Classical Heisenberg spins on the Kekulé-distorted honeycomb lattice, with J₁, J₂ and J₃

The infinite Kekulé-distorted honeycomb lattice has sites (0,−2), (2,−2), (−2,0), (2,0), (−2,2), (0,2), repeated with periods (7,0) and (0,7), with metric R² = x² + xy + y². Each site has a classical unit vector S in three dimensions, and H = Σ J Sᵢ·Sⱼ, counting each pair once, with couplings labelled by symmetry class.

class | R² | example | pairs per site
1 | 4 | (2,0) to (0,2) | 1
2 | 9 | (2,0) to (5,0) | 1/2
3 | 12 | (−2,0) to (0,2) | 1

Bound the ground-state energy per site, E₀, for (J₁, J₂, J₃) = (−4, −1, 1), (10, −1, 2), (−3, −2, 2) and (10, 2, 5).

Decimal bounds are rounded outwards (lower ones down, upper ones up). The field that saturates the spins is rounded up, and gaps come from the printed bounds.

The Luttinger–Tisza method relaxes |S| = 1 on every site to ⟨|S|²⟩ = 1 on average. The energy is then a quadratic form in Fourier modes, so E₀ ≥ min λ(k), where λ is the lowest eigenvalue of Λ = ½ Σ J e^(ik·r), summed over the separations r from one sublattice to another. Here k·r = ux + vy, and the sublattices are those of (0,2), (2,0), (0,−2), (−2,0), (2,−2) and (−2,2). The nonzero upper entries are
Λ₁₂ = (1/2)J₁ e^(i(2u−2v))
Λ₁₃ = (1/2)J₂ e^(3iv)
Λ₁₄ = Λ₂₃ = (1/2)J₃ e^(i(−2u−2v))
Λ₁₅ = (1/2)J₃ e^(i(2u−4v))
Λ₁₆ = (1/2)J₁ e^(−2iu)
Λ₂₄ = (1/2)J₂ e^(3iu)
Λ₂₅ = (1/2)J₁ e^(−2iv)
Λ₂₆ = (1/2)J₃ e^(i(−4u+2v))
Λ₃₄ = (1/2)J₁ e^(i(−2u+2v))
Λ₃₅ = (1/2)J₁ e^(2iu)
Λ₃₆ = (1/2)J₃ e^(i(−2u+4v))
Λ₄₅ = (1/2)J₃ e^(i(4u−2v))
Λ₄₆ = (1/2)J₁ e^(2iv)
Λ₅₆ = (1/2)J₂ e^(i(3u−3v))

Symmetric points of the zone, with some exact eigenvalues, are:
k₁ = (0°, 0°): (J₁ − J₂ − J₃)/2 (×2), (J₂ − J₁ − J₃)/2 (×2), (2J₃ − 2J₁ − J₂)/2, (2J₁ + J₂ + 2J₃)/2
k₂ = (25.7°, 0°): (−J₁ − J₂ − J₃)/2, (J₁ + J₂ − J₃)/2, and four more
k₃ = (−17.1°, 17.1°)

For (−4, −1, 1), in terms of each class's mean C = ⟨Sᵢ·Sⱼ⟩, the energy per site is E = −4C₁ − (1/2)C₂ + C₃ ≥ −11/2. A squared sum of the spins a, b, c, … of a cluster is never negative, and averaging it over the cluster's symmetry images constrains these means. Brackets give the classes of its pairs. Elaborate squares can do better than simple ones, but are listed only where they match the best bound from λ.
On the triangle a (2,0), b (−2,2), c (0,2) [ac, bc in class 1; ab in 3], ⟨|2c − a − b|²⟩ = 6 − 8C₁ + 2C₃, so L₁ = 3 − 4C₁ + C₃ ≥ 0. So E + 7/2 = L₁ + (1/2)(1 − C₂) ≥ 0.
In floating point, λ = −7/2, −3, −2.7913 at the symmetric points. The least found is −7/2, at k₁.
Collinear spins at azimuth k·r + φ on the site at r (one φ for each sublattice), with k = (0°, 0°), φ = (0°, 0°, 0°, 0°, 0°, 0°), all at polar angle 90° (as whenever none is given), have C = (1, 1, 1) and E = −7/2. So E₀ = −7/2. Relative to the size of the upper bound, the gaps were 57% (bonds) and 0 (squares).

For (10, −1, 2), E = 10C₁ − (1/2)C₂ + 2C₃ ≥ −25/2.
On the sites of L₁, ⟨|a + b + 2c|²⟩ = 6 + 8C₁ + 2C₃, so L₂ = 3 + 4C₁ + C₃ ≥ 0. So E + 17/2 = 2L₂ + 2(1 + C₁) + (1/2)(1 − C₂) ≥ 0.
Here λ = −15/2, −8.1847, −8.2591 at the symmetric points. The least found is −8.2591, at k₃. A grid of N steps along each reciprocal period misses at most B(2π/N)²/8, where B sums bounds on Λ's second derivatives in those phases. With B = 96/49, the grids N = 8, 64, 8192 (refined only where needed, in interval arithmetic) have the least λ = −8.2477, −8.2589, −8.2591, and so prove E₀ ≥ −8.40, −8.2613, −8.2592.
Coplanar spins with k = (17.1°, −17.1°), φ = (0°, 109°, 109°, 0°, −102.9°, −148.1°) have C = (−0.99912, 0.53583, 0.99999) and E ≤ −8.2591. So −8.2592 ≤ E₀ ≤ −8.2591. The gaps were 51% (bonds), 2.9% (squares) and 0.0012% (Luttinger–Tisza, all from the grid and rounding). The lower bound used only ⟨|S|²⟩ = 1, so it holds for every mode. The uniform mode has eigenvalue 23/2, so at magnetization M, E ≥ −8.2592 + 19.7592M², and a field h ≥ 39.52, which adds −hM, saturates the spins.

For (−3, −2, 2), E = −3C₁ − C₂ + 2C₃ ≥ −6.
On the equilateral triangle a (2,−2), b (−2,0), c (0,2) [all pairs in class 3], ⟨|a + b + c|²⟩ = 3 + 6C₃, so L₃ = 1 + 2C₃ ≥ 0.
On the sites of L₁, L₄ = ⟨|a + b − c|²⟩ = 3 − 4C₁ + 2C₃ ≥ 0. So E + 7/2 = (1/4)L₃ + (3/4)L₄ + (1 − C₂) ≥ 0.
Here λ = −2, −7/2, −3.1794 at the symmetric points. The least found is −7/2, at k₂.
Coplanar spins with k = (34.3°, 17.1°), φ = (0°, −70.9°, −88°, −137.1°, −120°, 152°) have C = (0.45888, 0.80282, −0.50000) and E ≤ −3.1794. Noncoplanar spins, optimized in the 24-site cell with periods (14,0), (0,14) (directions not listed), have C = (1/2, 1, −1/2) and E = −7/2. So E₀ = −7/2. The gaps were 71% (bonds) and 0 (squares).

For (10, 2, 5), E = 10C₁ + C₂ + 5C₃ ≥ −16.
On the sites of L₁, L₅ = ⟨|a + b + c|²⟩ = 3 + 4C₁ + 2C₃ ≥ 0. So E + 17/2 = (5/2)L₅ + (1 + C₂) ≥ 0.
Here λ = −13/2, −17/2, −8.0678 at the symmetric points. The least found is −17/2, at k₂.
Coplanar spins with k = (17.1°, −17.1°), φ = (0°, 162.5°, −77.5°, −120°, 17.1°, 145.3°) have C = (−0.49393, −0.62841, −0.50000) and E ≤ −8.0677. Noncoplanar spins, optimized in the 24-site cell with periods (14,0), (0,14) (directions not listed), have C = (−0.49999997, −1, −0.49999997) and E ≤ −8.4999. So −17/2 ≤ E₀ ≤ −8.4999. The gaps were 88% (bonds) and 0.0012% (squares, at the level of rounding).